A four-state model of the quadrupole moment Θ_xx of nitryl fluoride, bounded by hand

Nitryl fluoride, O₂NF, is planar (yz), with N–F in that order along the twofold axis z. It has N–O = 1.18 Å, N–F = 1.46 Å and ∠ONF = 112°. Take the Coulomb Hamiltonian Ĥ of 24 electrons (8 more are frozen) in 14 orbitals: 4a₁² 5a₁² 2b₂² 6a₁² 7a₁² 1b₁² 3b₂² 4b₂² 2b₁² 8a₁² 5b₂² 1a₂² of Hartree–Fock (RHF) in cc-pVDZ, and the lowest 2 of the 4 virtual combinations closest to the STO-3G space. A is the quadrupole moment Θ_xx, ½Σq(3x² − r²) over all charges q, about the centre of nuclear charge (in ea₀²).

Keep only the RHF determinant Φ and the normalized parts 1a₂² → 3b₁² of ĤΦ, 1b₁ → 3b₁ of AΦ and 5b₂ 1a₂ → 3b₁ 9a₁ of ĤΦ. In that order, rounding defines a finite model. With rows separated by semicolons, the energy above Φ's, in 0.01 Eh, is
H = [0, 15, 0, 10; 15, 73, −17, 10; 0, −17, 67, −6; 10, 10, −6, 103],
and A = 2.621 + 0.1B, with
B = [0, 0, 21, 0; 0, −16, 0, 0; 21, 0, 7, 0; 0, 0, 0, −24].
Enclose ⟨B⟩ in the lowest eigenvector ψ of H, whose eigenvalue is E₀. Bounds are rounded outwards.

The bounds on s² and 2sΔ, and the second proof's energy U, are rounded up before they are used. Widths and the percentage come from the printed numbers.

Without its first row and column, H has Gershgorin discs that start at 73 − 17 − 10 = 46, 67 − 17 − 6 = 44 and 103 − 10 − 6 = 87. By interlacing, its second eigenvalue is at least β = 44. The discs of B give −24 ≤ B ≤ 28. A trial vector with mean energy U and variance σ² is within an angle of ψ whose sine s obeys s² ≤ σ²/(σ² + (β − U)²). If B has mean b and variance Δ² in it, splitting ψ along and across it gives b − 2sΔ − s²(b + 24) ≤ ⟨B⟩ ≤ b + 2sΔ + s²(28 − b).

Φ itself has U = b = 0, σ² = 15² + 10² = 325 and Δ² = 21² = 441. So s² ≤ 325/(325 + 44²) ≈ 0.144, 2sΔ ≤ 16.0, and ⟨B⟩ lies in [−20, 21].

First-order perturbation theory gives (1, −15/73, 0/67, −10/103), and 20 times that rounds to v = (20, −4, 0, −2). Then v·v = 420, Hv = (−80, −12, 80, −46) and Bv = (0, 64, 420, 48), so U = −1460/420 ≈ −3.4762, σ² = 15060/420 − U² ≈ 23.773, b = −352/420 ≈ −0.838 and Δ² = 182800/420 − b² ≈ 434.5. So s² ≤ 23.773/(23.773 + 47.476²) ≈ 0.0105, 2sΔ ≤ 4.28, and ⟨B⟩ lies in [−5.4, 3.8].

Correcting each entry but the first by its residual over H_ii − U gives (20, −4 + 25.9/76.5, −80/70.5, −2 + 53/106.5), and 5 times that rounds to v = (100, −18, −6, −8). Then v·v = 10424, Hv = (−350, 208, −48, 32) and Bv = (−126, 288, 2058, 192), so U = −38712/10424 ≈ −3.71374, σ² = 169092/10424 − U² ≈ 2.4296, b = −31668/10424 ≈ −3.038 and Δ² = 4371048/10424 − b² ≈ 410.1. So s² ≤ 2.4296/(2.4296 + 47.714²) ≈ 0.00107, 2sΔ ≤ 1.33, and ⟨B⟩ lies in [−4.4, −1.6].

A second proof needs no gap. If H + λB − L is positive, its mean in ψ gives λ⟨B⟩ ≥ L − E₀ ≥ L − U, with U = −3.713 from the last v. Each L is just under the lowest eigenvalue of H + λB, found numerically, at the best of 12 round λ of each sign. For λ = 0.05 and L = −3.902 that matrix is [3.902, 15, 1.05, 10; 15, 76.102, −17, 10; 1.05, −17, 71.252, −6; 10, 10, −6, 105.702]. Eliminating from the last row up, exactly but shown rounded, leaves [2.9559, 14.0539, 1.6176; 14.0539, 75.1559, −16.4324; 1.6176, −16.4324, 70.9114], then [2.919, 14.4288; 14.4288, 71.3481], and finally 2.919 − 14.4288²/71.3481 ≈ 0.001. All pivots are positive, so ⟨B⟩ ≥ (−3.902 + 3.713)/0.05 = −3.78.

For λ = −0.05 and L = −3.614 that matrix is [3.614, 15, −1.05, 10; 15, 77.414, −17, 10; −1.05, −17, 70.264, −6; 10, 10, −6, 107.814]. Eliminating from the last row up, exactly but shown rounded, leaves [2.6865, 14.0725, −0.4935; 14.0725, 76.4865, −16.4435; −0.4935, −16.4435, 69.9301], then [2.683, 13.9564; 13.9564, 72.6199], and finally 2.683 − 13.9564²/72.6199 ≈ 0.0008. All pivots are positive, so ⟨B⟩ ≤ (−3.614 + 3.713)/(−0.05) = −1.98.

The second proof's interval is 1.6 times narrower than the first proof's best. Together they put ⟨B⟩ in [−3.78, −1.98], and this model's ⟨A⟩ in [2.243, 2.423] ea₀². Diagonalization (uncertified) gives E₀ = −3.741, a second eigenvalue of 54.2 against β = 44, and ⟨B⟩ = −2.880, of whose size the width is 62%. With all ¹A₁ states of these orbitals, ⟨A⟩ would be 2.27; the bounds cover neither the truncation nor the rounding.